Local energies for the Bose–Hubbard model on a hexagon

The bonds ⟨ij⟩ are 1–2, 1–6, 2–3, 3–4, 4–5, 5–6. N bosons have H = −Σ t(bᵢ†bⱼ + bⱼ†bᵢ) + Σ U nᵢ(nᵢ − 1)/2. Enclose the lowest eigenvalue E₀ for
  (a) N = 3; t = 1; U = −2
  (b) N = 3; t = 1; U = 1
  (c) N = 3; t = 1; U = 3

Bounds are rounded outwards (lower ones down, upper ones up). Percentages come from the rounded numbers as printed.

(a) Use the symmetric wavefunction ψ of the N positions, labelled by the sites' occupations. A hop from a site with n bosons then carries a factor n. No off-diagonal element is positive, so by Perron–Frobenius some ground state is nonnegative and has every symmetry. Up to the site permutations (1 2 3 4 5 6) and (1 3)(4 6), the amplitudes (with their weights) are ψ₁ on 300000 (6), ψ₂ on 210000 (36), ψ₃ on 201000 (36), ψ₄ on 200100 (18), ψ₅ on 111000 (36), ψ₆ on 110100 (72), ψ₇ on 101010 (12). The weight w counts the configurations that share an amplitude, times N!/Π nᵢ!. H is symmetric for the squared norm Σ wψ², and ⟨H⟩ = Σ wψ(Hψ)/Σ wψ². On the amplitudes, H acts as
  (Hψ)₁ = −6ψ₁ − 6ψ₂
  (Hψ)₂ = −ψ₁ − 4ψ₂ − ψ₃ − 2ψ₅
  (Hψ)₃ = −ψ₂ − 2ψ₃ − ψ₄ − 2ψ₅ − 2ψ₆
  (Hψ)₄ = −2ψ₃ − 2ψ₄ − 4ψ₆
  (Hψ)₅ = −2ψ₂ − 2ψ₃ − 2ψ₆
  (Hψ)₆ = −ψ₃ − ψ₄ − ψ₅ − 2ψ₆ − ψ₇
  (Hψ)₇ = −6ψ₆
The row sums are −12, −8, −8, −8, −6, −6, −6, so E₀ ≥ −12 (Gershgorin).

For any positive ψ, the lowest level is a weighted average of the entry-by-entry ratios Hψ/ψ, as the overlap of ψ with that nonnegative ground state shows. So the least ratio is a lower bound (Barta), while ⟨H⟩ is an upper bound. ψ = (2, 1, 1, 1, 1, 1, 1) gives Hψ = (−18, −9, −8, −8, −6, −6, −6), with ratios −9, −9, −8, −8, −6, −6, −6. The least gives E₀ ≥ −9, and ⟨H⟩ = (−216 − 324 − 288 − 144 − 216 − 432 − 72)/(24 + 36 + 36 + 18 + 36 + 72 + 12) = −94/13 ≤ −7.2307.

ψ = (16, 6, 3, 3, 3, 2, 2) gives Hψ = (−132, −49, −25, −20, −22, −15, −12), with ratios of about −8.25, −8.17, −8.33, −6.67, −7.33, −7.5, −6. The least gives E₀ ≥ −25/3 ≥ −8.3334, and ⟨H⟩ = (−12672 − 10584 − 2700 − 1080 − 2376 − 2160 − 288)/(1536 + 1296 + 324 + 162 + 324 + 288 + 48) = −1770/221 ≤ −8.0090.

ψ = (85, 30, 13, 9, 13, 7, 6) gives Hψ = (−690, −244, −105, −72, −100, −55, −42), with ratios of about −8.12, −8.13, −8.08, −8, −7.69, −7.86, −7. The least gives E₀ ≥ −122/15 ≥ −8.1334, and ⟨H⟩ = (−351900 − 263520 − 49140 − 11664 − 46800 − 27720 − 3024)/(43350 + 32400 + 6084 + 1458 + 6084 + 3528 + 432) ≤ −8.0758.

Hence −8.1334 ≤ E₀ ≤ −8.0758, a gap of 2.8% of the trial energy's depth below the best unsymmetrized configuration (at −6). Numerically (uncertified) E₀ ≈ −8.0810, so the lower bound has 91% of the slack.

(b) Now
  (Hψ)₁ = 3ψ₁ − 6ψ₂
  (Hψ)₂ = −ψ₁ − ψ₂ − ψ₃ − 2ψ₅
  (Hψ)₃ = −ψ₂ + ψ₃ − ψ₄ − 2ψ₅ − 2ψ₆
  (Hψ)₄ = −2ψ₃ + ψ₄ − 4ψ₆
  (Hψ)₅ = −2ψ₂ − 2ψ₃ − 2ψ₆
  (Hψ)₆ = −ψ₃ − ψ₄ − ψ₅ − 2ψ₆ − ψ₇
  (Hψ)₇ = −6ψ₆
The row sums are −3, −5, −5, −5, −6, −6, −6, so E₀ ≥ −6.

ψ = (7, 9, 11, 12, 12, 14, 15) gives Hψ = (−33, −51, −62, −66, −68, −78, −84), with ratios of about −4.71, −5.67, −5.64, −5.5, −5.67, −5.57, −5.6. The least gives E₀ ≥ −17/3 ≥ −5.6667, and ⟨H⟩ = (−1386 − 16524 − 24552 − 14256 − 29376 − 78624 − 15120)/(294 + 2916 + 4356 + 2592 + 5184 + 14112 + 2700) ≤ −5.5930.

ψ = (37, 53, 65, 69, 71, 81, 87) gives Hψ = (−207, −297, −361, −385, −398, −454, −486), with ratios of about −5.59, −5.60, −5.55, −5.58, −5.61, −5.60, −5.59. The least gives E₀ ≥ −398/71 ≥ −5.6057, and ⟨H⟩ = (−45954 − 566676 − 844740 − 478170 − 1017288 − 2647728 − 507384)/(8214 + 101124 + 152100 + 85698 + 181476 + 472392 + 90828) ≤ −5.5942.

Hence −5.6057 ≤ E₀ ≤ −5.5942, a gap of 0.21% of the trial energy's depth below the best unsymmetrized configuration (at 0). Numerically E₀ ≈ −5.5943, so the lower bound has over 99% of the slack.

(c) Now
  (Hψ)₁ = 9ψ₁ − 6ψ₂
  (Hψ)₂ = −ψ₁ + ψ₂ − ψ₃ − 2ψ₅
  (Hψ)₃ = −ψ₂ + 3ψ₃ − ψ₄ − 2ψ₅ − 2ψ₆
  (Hψ)₄ = −2ψ₃ + 3ψ₄ − 4ψ₆
  (Hψ)₅ = −2ψ₂ − 2ψ₃ − 2ψ₆
  (Hψ)₆ = −ψ₃ − ψ₄ − ψ₅ − 2ψ₆ − ψ₇
  (Hψ)₇ = −6ψ₆
The row sums are 3, −3, −3, −3, −6, −6, −6, so E₀ ≥ −6.

ψ = (1, 2, 3, 4, 4, 5, 6) gives Hψ = (−3, −10, −15, −14, −20, −27, −30), with ratios −3, −5, −5, −3.5, −5, −5.4, −5. The least gives E₀ ≥ −27/5 = −5.4, and ⟨H⟩ = (−18 − 720 − 1620 − 1008 − 2880 − 9720 − 2160)/(6 + 144 + 324 + 288 + 576 + 1800 + 432) = −3021/595 ≤ −5.0773.

ψ = (3, 6, 9, 11, 12, 16, 19) gives Hψ = (−9, −30, −46, −49, −62, −83, −96), with ratios of about −3, −5, −5.11, −4.45, −5.17, −5.19, −5.05. The least gives E₀ ≥ −83/16 = −5.1875, and ⟨H⟩ = (−162 − 6480 − 14904 − 9702 − 26784 − 95616 − 21888)/(54 + 1296 + 2916 + 2178 + 5184 + 18432 + 4332) = −7314/1433 ≤ −5.1039.

ψ = (9, 21, 32, 36, 43, 57, 67) gives Hψ = (−45, −106, −161, −184, −220, −292, −342), with ratios of about −5, −5.05, −5.03, −5.11, −5.12, −5.12, −5.10. The least gives E₀ ≥ −292/57 ≥ −5.1229, and ⟨H⟩ = (−2430 − 80136 − 185472 − 119232 − 340560 − 1198368 − 274968)/(486 + 15876 + 36864 + 23328 + 66564 + 233928 + 53868) ≤ −5.1081.

Hence −5.1229 ≤ E₀ ≤ −5.1081, a gap of 0.29% of the trial energy's depth below the best unsymmetrized configuration (at 0). Numerically E₀ ≈ −5.1083, so the lower bound has 99% of the slack.